Onsager's bound for 35 line charges in an anisotropic harmonic trap

35 classical line charges (or point vortices) move in a plane: 20 of kind A (charge q = 1) and 15 of kind B (charge q = 6). A pair at distance r has the energy −qq′ ln r, and the trap gives each particle q(x² + 6y²)/2. Enclose the lowest energy E₀.

Bounds are rounded outwards (lower ones down, upper ones up). Gaps come from the printed bounds.

Onsager's idea is to smear each charge over a disc of radius a. By Newton's theorem that can only lower the repulsions, and it adds the self-energy q²(1/8 − ½ ln a). The result is a charged fluid, whose energy is convex in its density, so it can't lie below the fluid's equilibrium.

The fluid. A uniform ellipse with charge Q = 110 and semi-axes X, Y has the inner field 2Q(x/X, y/Y)/(X + Y). To cancel the trap it needs X(X + Y) = 220 and Y(X + Y) = 110/3. So (X + Y)² = 770/3, X = 13.7321 and Y = 2.2887. Its energy is Q²[3/8 − ½ ln((X + Y)/2)] = 12100[3/8 − ¼ ln(385/6)] = −8050.99.

Smearing also raises a particle's trap energy by (7/8)qa². The two costs are least at a² = (2/7)q, when the disc has the fluid's density, and then total q²(3/8 − ½ ln a). The table uses the unrounded a.
kind | a | cost each | cost in all
A | 0.5345 | 0.68819 | 13.76
B | 1.3093 | 8.64903 | 129.74
Subtracting 143.50 gives E₀ ≥ −8194.49.

The best of 300 numerical descents gives −8194.49 ≤ E₀ ≤ −8192.46. Smearing adds 40.00 to each of its second moments Σqx², which the table compares with the fluid's.
axis | fluid's edge | farthest particle | fluid's moment | crystal's | smeared crystal's
x | 13.73 | 12.03 | 5186 | 5141 | 5181
y | 2.29 | 1.84 | 144.0 | 104.9 | 144.9

Overlapping discs account for 8.2% of the gap (uncertified, from unrounded values): 7 AA pairs within 1.07, the closest at 0.80 (1.2%); 30 AB pairs within 1.84, the closest at 1.62 (2.3%) and 15 BB pairs within 2.62, the closest at 2.34 (4.7%). The rest is the smeared crystal's energy above the fluid's. Relative to Σq² = 560, the gap is 0.36%. Other shapes, each at its best size, do no better:
smearing | lower bound | gap
hollow rings | −8221.6 | 5.2%
Gaussian clouds | −8205.3 | 2.3%
discs of one radius, 1.206 | −8208.6 | 2.9%